Ising asymmetric ladder, with J₁, J₂, J₃, J₄, J₅, J₆ and h

Each cell of an infinite asymmetric ladder has spins a and b, each ±1. A prime marks a spin of the previous cell, and a double prime one of the cell before that. The energy is the sum over cells of w = J₁ab + J₂aa′ + J₃bb′ + J₄ab′ + J₅ba′ + J₆bb″ − h(a + b). Bound the least energy per cell, E₀, over all sequences, for (J₁, J₂, J₃, J₄, J₅, J₆, h) = (2, 1, 2, 1, 1, 2, 1), (−1, 2, 2, −2, 1, 2, 1) and (3, 3, 1, 2, 2, 2, 7).

Write a cell (a, b) as U = ++, X = +−, Y = −+ or D = −−. A sequence is a walk v → v′ on 16 states, the last two cells, and w(x) is the cost of appending x. For any function u, u(v′) − u(v) telescopes, so E₀ ≥ min [w + u(v′) − u(v)] over all steps. Any cycle's mean cost is an upper bound, and the best u reaches the minimum mean cycle.

For (2, 1, 2, 1, 1, 2, 1), no step is cheaper than appending U to XD, so E₀ ≥ 2 − 1 − 2 − 1 − 1 − 2 − 2 = −7. Howard's policy iteration chooses one step p from each state, at first the cheapest. It keeps the best cycle, reroutes the states that miss it, and solves u(v) = w − (cycle mean) + u(v′) along p. The next round takes the steps of least w + u(v′). The table gives each round's p, after rerouting, and its u.

v | w(U) | w(X) | w(Y) | w(D) | p₁ | u₁ | p₂ | u₂
UU | 7 | −5 | 1 | −3 | X | 0 | X | 0
UX | 1 | −3 | −1 | 3 | X | 1 | X | 1
UY | 3 | −5 | 1 | 1 | X | 0 | X | 0
UD | −3 | −3 | −1 | 7 | U | 2 | X | 1
XU | 3 | −1 | −3 | 1 | Y | 1 | Y | 1
XX | −3 | 1 | −5 | 7 | Y | 0 | Y | 0
XY | −1 | −1 | −3 | 5 | Y | 1 | Y | 1
XD | −7 | 1 | −5 | 11 | U | −2 | U | −2
YU | 7 | −5 | 1 | −3 | X | 0 | X | 0
YX | 1 | −3 | −1 | 3 | X | 1 | X | 1
YY | 3 | −5 | 1 | 1 | X | 0 | X | 0
YD | −3 | −3 | −1 | 7 | U | 2 | X | 1
DU | 3 | −1 | −3 | 1 | Y | 1 | Y | 1
DX | −3 | 1 | −5 | 7 | Y | 0 | Y | 0
DY | −1 | −1 | −3 | 5 | Y | 1 | Y | 1
DD | −7 | 1 | −5 | 11 | U | −2 | U | −2

Gaps are relative to the full range of the energy per cell, from the minimum to the maximum mean cycle, 15.
Round 1: repeating (YYXX) gives E₀ ≤ −4. A worst step, UD → DX, gives E₀ ≥ −3 − 2 = −5, a gap of 6.7%.
Round 2: repeating (YYXX) gives E₀ ≤ −4. Take u = u₂. Then no excess Δ = w + u(v′) − u(v) + 4 is negative:

v | u | Δ(U) | Δ(X) | Δ(Y) | Δ(D)
UU | 0 | 11 | 0 | 5 | 2
UX | 1 | 5 | 0 | 3 | 4
UY | 0 | 7 | 0 | 5 | 6
UD | 1 | 1 | 0 | 3 | 8
XU | 1 | 6 | 3 | 0 | 5
XX | 0 | 2 | 5 | 0 | 9
XY | 1 | 2 | 3 | 0 | 9
XD | −2 | 0 | 7 | 2 | 15
YU | 0 | 11 | 0 | 5 | 2
YX | 1 | 5 | 0 | 3 | 4
YY | 0 | 7 | 0 | 5 | 6
YD | 1 | 1 | 0 | 3 | 8
DU | 1 | 6 | 3 | 0 | 5
DX | 0 | 2 | 5 | 0 | 9
DY | 1 | 2 | 3 | 0 | 9
DD | −2 | 0 | 7 | 2 | 15

Δ vanishes along YY → YX → XX → XY → YY, which repeats (XXYY), so E₀ = −J₁ − J₆ = −4. No other cycle ties. A cheapest fault, …(XXYY) XXUYXXYY (XXYY)…, pays 2 on XX → XU. Now vary J₅ alone. As E₀ is concave, certificates at the crossings and limits (not shown) prove the whole table.

a ground state | E₀ | range
(UYX) | (3J₅ − 10)/3 | J₅ ≤ −4/3
(UYXX) | (J₅ − 8)/2 | −4/3 ≤ J₅ ≤ 0
(XXYY) | −4 | 0 ≤ J₅ ≤ 2
(UXXY) | (−6 − J₅)/2 | 2 ≤ J₅ ≤ 4
(UXDY) | −1 − J₅ | J₅ ≥ 4

For (−1, 2, 2, −2, 1, 2, 1), no step is cheaper than appending U to XY, so E₀ ≥ −1 − 2 + 2 − 2 − 1 − 2 − 2 = −8.

v | w(U) | w(X) | w(Y) | w(D) | p₁ | u₁ | p₂ | u₂ | p₃ | u₃
UU | 2 | −4 | 6 | −4 | X | 0 | X | 2/3 | X | 1
UX | 2 | 4 | −2 | −4 | D | −1/2 | Y | 0 | D | 0
UY | −4 | −6 | 8 | 2 | X | −2 | X | −4/3 | X | −1
UD | −4 | 2 | 0 | 2 | U | 3 | Y | 2 | Y | 3
XU | −2 | 0 | 2 | 0 | U | 5/2 | U | 10/3 | U | 4
XX | −2 | 8 | −6 | 0 | Y | −5 | Y | −4 | Y | −3
XY | −8 | −2 | 4 | 6 | U | −7/2 | U | −8/3 | U | −2
XD | −8 | 6 | −4 | 6 | U | −1 | Y | −2 | Y | −1
YU | 2 | −4 | 6 | −4 | X | 0 | X | 2/3 | X | 1
YX | 2 | 4 | −2 | −4 | D | −1/2 | Y | 0 | D | 0
YY | −4 | −6 | 8 | 2 | X | −2 | X | −4/3 | X | −1
YD | −4 | 2 | 0 | 2 | U | 3 | Y | 2 | Y | 3
DU | −2 | 0 | 2 | 0 | U | 5/2 | U | 10/3 | U | 4
DX | −2 | 8 | −6 | 0 | Y | −5 | Y | −4 | Y | −3
DY | −8 | −2 | 4 | 6 | U | −7/2 | U | −8/3 | U | −2
DD | −8 | 6 | −4 | 6 | U | −1 | Y | −2 | Y | −1

Gaps are relative to the full range, 13.
Round 1: repeating (XDUU) gives E₀ ≤ −9/2. A worst step, UD → DY, gives E₀ ≥ −7/2 − 3 = −13/2, a gap of 15%.
Round 2: repeating (YUX) gives E₀ ≤ −14/3. A worst step, UX → XD, gives E₀ ≥ −4 − 2 = −6, a gap of 10%.
Round 3: repeating (DYUX) gives E₀ ≤ −5. Take u = u₃. Then no excess Δ = w + u(v′) − u(v) + 5 is negative:

v | u | Δ(U) | Δ(X) | Δ(Y) | Δ(D)
UU | 1 | 7 | 0 | 9 | 3
UX | 0 | 11 | 6 | 1 | 0
UY | −1 | 3 | 0 | 13 | 11
UD | 3 | 2 | 1 | 0 | 3
XU | 4 | 0 | 1 | 2 | 4
XX | −3 | 10 | 13 | 0 | 7
XY | −2 | 0 | 5 | 10 | 16
XD | −1 | 2 | 9 | 0 | 11
YU | 1 | 7 | 0 | 9 | 3
YX | 0 | 11 | 6 | 1 | 0
YY | −1 | 3 | 0 | 13 | 11
YD | 3 | 2 | 1 | 0 | 3
DU | 4 | 0 | 1 | 2 | 4
DX | −3 | 10 | 13 | 0 | 7
DY | −2 | 0 | 5 | 10 | 16
DD | −1 | 2 | 9 | 0 | 11

Δ vanishes along DY → YU → UX → XD → DY, which repeats (UXDY), so E₀ = J₄ − J₅ − J₆ = −5. No other cycle ties. A cheapest fault, …(UXDY) UXYUXDY (UXDY)…, pays 1 on UX → XY. Now vary J₃ alone.

a ground state | E₀ | range
(UY) | J₃ − 1 | J₃ ≤ −4
(UXDY) | −5 | −4 ≤ J₃ ≤ 3
(UXY) | (−12 − J₃)/3 | 3 ≤ J₃ ≤ 6
(UD) | −J₃ | J₃ ≥ 6

For (3, 3, 1, 2, 2, 2, 7), no step is cheaper than appending U to XD, so E₀ ≥ 3 − 3 − 1 − 2 − 2 − 2 − 14 = −21.

v | w(U) | w(X) | w(Y) | w(D) | p₁ | u₁ | p₂ | u₂
UU | −1 | −3 | −3 | 7 | X | 4 | X | 22/5
UX | −7 | −5 | −1 | 13 | U | 0 | X | 0
UY | −11 | −5 | −1 | 17 | U | 0 | U | 4/5
UD | −17 | −7 | 1 | 23 | U | −10 | U | −42/5
XU | −5 | 1 | −7 | 11 | Y | 0 | Y | 6/5
XX | −11 | −1 | −5 | 17 | U | −4 | U | −12/5
XY | −15 | −1 | −5 | 21 | U | −4 | U | −16/5
XD | −21 | −3 | −3 | 27 | U | −14 | U | −62/5
YU | −1 | −3 | −3 | 7 | X | 4 | X | 22/5
YX | −7 | −5 | −1 | 13 | U | 0 | X | 0
YY | −11 | −5 | −1 | 17 | U | 0 | U | 4/5
YD | −17 | −7 | 1 | 23 | U | −10 | U | −42/5
DU | −5 | 1 | −7 | 11 | Y | 0 | Y | 6/5
DX | −11 | −1 | −5 | 17 | U | −4 | U | −12/5
DY | −15 | −1 | −5 | 21 | U | −4 | U | −16/5
DD | −21 | −3 | −3 | 27 | U | −14 | U | −62/5

Gaps are relative to the full range, 172/5.
Round 1: repeating (UYUX) gives E₀ ≤ −7. A worst step, UX → XX, gives E₀ ≥ −5 − 4 = −9, a gap of 5.8%.
Round 2: repeating (XUYUX) gives E₀ ≤ −37/5. Take u = u₂. Then no excess Δ = w + u(v′) − u(v) + 37/5 is negative:

v | u | Δ(U) | Δ(X) | Δ(Y) | Δ(D)
UU | 22/5 | 32/5 | 0 | 4/5 | 8/5
UX | 0 | 8/5 | 0 | 16/5 | 8
UY | 4/5 | 0 | 8/5 | 32/5 | 76/5
UD | −42/5 | 0 | 32/5 | 68/5 | 132/5
XU | 6/5 | 28/5 | 36/5 | 0 | 44/5
XX | −12/5 | 0 | 32/5 | 8/5 | 72/5
XY | −16/5 | 0 | 48/5 | 32/5 | 116/5
XD | −62/5 | 0 | 72/5 | 68/5 | 172/5
YU | 22/5 | 32/5 | 0 | 4/5 | 8/5
YX | 0 | 8/5 | 0 | 16/5 | 8
YY | 4/5 | 0 | 8/5 | 32/5 | 76/5
YD | −42/5 | 0 | 32/5 | 68/5 | 132/5
DU | 6/5 | 28/5 | 36/5 | 0 | 44/5
DX | −12/5 | 0 | 32/5 | 8/5 | 72/5
DY | −16/5 | 0 | 48/5 | 32/5 | 116/5
DD | −62/5 | 0 | 72/5 | 68/5 | 172/5

Δ vanishes along UY → YU → UX → XX → XU → UY, which repeats (UXXUY), so E₀ = (J₂ + J₃ − J₁ − J₄ − J₅ − 3J₆ − 4h)/5 = −37/5. No other cycle ties. A cheapest fault, …(UXXUY) UY (UXXUY)…, pays 4/5 on YU → UY. Now vary h ≥ 0 alone.

a ground state | E₀ | range
(UYXD) | −5 | 0 ≤ h ≤ 1
(UYXXYUD) | (−33 − 2h)/7 | 1 ≤ h ≤ 17/3
(UXXUY) | (−9 − 4h)/5 | 17/3 ≤ h ≤ 9
(UY) | −h | 9 ≤ h ≤ 13
(U) | 13 − 2h | h ≥ 13